5 to 14 fermions held together by a power-law potential in one dimension

N identical fermions move in the one-dimensional continuum at zero total momentum, with H = Σpᵢ²/2m + Σv(rᵢⱼ) over all pairs and v(r) = r³. Units are ħ = m = 1. They have two spin states. Bound the bottom E of the spectrum when these hold 3 + 2, 4 + 4, 5 + 4 or 7 + 7 particles.

Bounds are rounded outwards (lower ones down, upper ones up), with each boson energy in the summary rounded up. Gaps come from the printed numbers.

Pairs. At zero total momentum H is the sum over pairs of ap² + v with a = 2/N (Hall–Post), so an even pair is above that operator's lowest even level, and an odd pair above its lowest odd one. Even pairs outnumber odd ones by at most Σ(column − row) over the Young diagram whose columns are the spin populations.
Stars. H is also half the sum, over each choice of a central particle, of the others moving independently around it in ap² + v with a = 1/(N − 1) (Lévy-Leblond). They must fill its levels by Pauli's rule. Let Fₙ be the sum of the lowest n, and F′ₙ the same for particles that must vanish at the centre, which see each odd level twice. A spin state with n particles then contributes [(N − n)Fₙ + nF′ₙ₋₁]/2.
Upper bounds come from determinants of oscillator orbitals, the lowest being exp(−r²/2s). With Q quanta, their internal kinetic energy is (Q + (1/2)(N − 1))/2s, and their potential energy is a sum of Talmi integrals Iₖ, the means of v in the densities r²ᵏ exp(−r²/2s). As v is convex in r², any tangent α + λr² lies below it, and that solvable problem bounds E from the same side (envelope theory).

N = 3 + 2. At a = 2/5 the even and odd levels are at least 0.590 and 1.991. The diagram gives −2, so at least 6 of the 10 pairs are odd, and E ≥ 4 × 0.590 + 6 × 1.991 ≥ 14.30. At a = 1/4 the lowest states are at or above 0.445, 1.501, 2.772 and 4.144, so E ≥ F₃ + 1.5 F′₂ + 1.5 F₂ + F′₁ = 1 × 4.718 + 1.5 × 3.002 + 1.5 × 1.946 + 1 × 1.501 ≥ 13.64. The determinant has Q = 4 and ⟨H⟩ = 3/s + (57/16)I₀ + (91/16)I₁ − (33/16)I₂ + (45/16)I₃. At s = 0.237, I₀, I₁, … ≈ 0.18412, 0.73647, 1.4729, 2.3567, so ⟨H⟩ ≈ 12.658 + 8.435 and E ≤ 21.10. The tangent at r = 0.903 has α ≈ −0.3682 and λ ≈ 1.355, so E ≥ 10α + 6√(10λ) ≥ 18.40.

N = 4 + 4. At a = 1/4 the even and odd levels are at least 0.445 and 1.501. The diagram gives −8, so at least 18 of the 28 pairs are odd, and E ≥ 10 × 0.445 + 18 × 1.501 ≥ 31.46. At a = 1/7 the lowest states are at or above 0.318, 1.073, 1.981, 2.962 and 4.004, so E ≥ 4 F₄ + 4 F′₃ = 4 × 6.334 + 4 × 5.108 ≥ 45.76. The determinant has Q = 12 and ⟨H⟩ ≈ 7.75/s + 370.94 s^(3/2). At s = 0.181, ⟨H⟩ ≈ 42.818 + 28.564 and E ≤ 71.39. The tangent at r = 0.961 has α ≈ −0.44375 and λ ≈ 1.4415, so E ≥ 28α + 15.5√(16λ) ≥ 62.01.

N = 5 + 4. At a = 2/9 the even and odd levels are at least 0.414 and 1.399. The diagram gives −12, so at least 24 of the 36 pairs are odd, and E ≥ 12 × 0.414 + 24 × 1.399 ≥ 38.54. At a = 1/8 the lowest states are at or above 0.293, 0.990, 1.829, 2.734, 3.696 and 4.700, so E ≥ 2 F₅ + 2.5 F′₄ + 2.5 F₄ + 2 F′₃ = 2 × 9.542 + 2.5 × 7.448 + 2.5 × 5.846 + 2 × 4.714 ≥ 61.74. The determinant has Q = 16 and ⟨H⟩ ≈ 10/s + 575.19 s^(3/2). At s = 0.168, ⟨H⟩ ≈ 59.524 + 39.607 and E ≤ 99.14. The tangent at r = 0.985 has α ≈ −0.47784 and λ ≈ 1.4775, so E ≥ 36α + 20√(18λ) ≥ 85.93.

N = 7 + 7. At a = 1/7 the even and odd levels are at least 0.318 and 1.073. The diagram gives −35, so at least 63 of the 91 pairs are odd, and E ≥ 28 × 0.318 + 63 × 1.073 ≥ 76.50. At a = 1/13 the lowest states are at or above 0.219, 0.740, 1.367, 2.043, 2.761, 3.512, 4.292 and 5.095, so E ≥ 7 F₇ + 7 F′₆ = 7 × 14.934 + 7 × 12.590 ≥ 192.66. The determinant has Q = 42 and ⟨H⟩ ≈ 24.25/s + 2680.8 s^(3/2). At s = 0.129, ⟨H⟩ ≈ 187.984 + 124.208 and E ≤ 312.20. The tangent at r = 1.06 has α ≈ −0.5955 and λ ≈ 1.590, so E ≥ 91α + 48.5√(28λ) ≥ 269.41.

Summary. The first bound puts every pair in the even level. The gap is between the best lower bound and the upper one, relative to the trial state's kinetic energy.
N | no Pauli rule | parity | stars | envelope | upper bound | gap
3 + 2 | 5.90 | 14.30 | 13.64 | 18.40 | 21.10 | 21% (envelope)
4 + 4 | 12.46 | 31.46 | 45.76 | 62.01 | 71.39 | 22% (envelope)
5 + 4 | 14.90 | 38.54 | 61.74 | 85.93 | 99.14 | 22% (envelope)
7 + 7 | 28.93 | 76.50 | 192.66 | 269.41 | 312.20 | 23% (envelope)
Subtracting the energy of a Gaussian state of as many bosons proves that antisymmetry costs at least 18.40 − 5.94 = 12.46 for N = 5, 62.01 − 12.54 = 49.47 for N = 8, 85.93 − 15.02 = 70.91 for N = 9 and 269.41 − 29.13 = 240.28 for N = 14.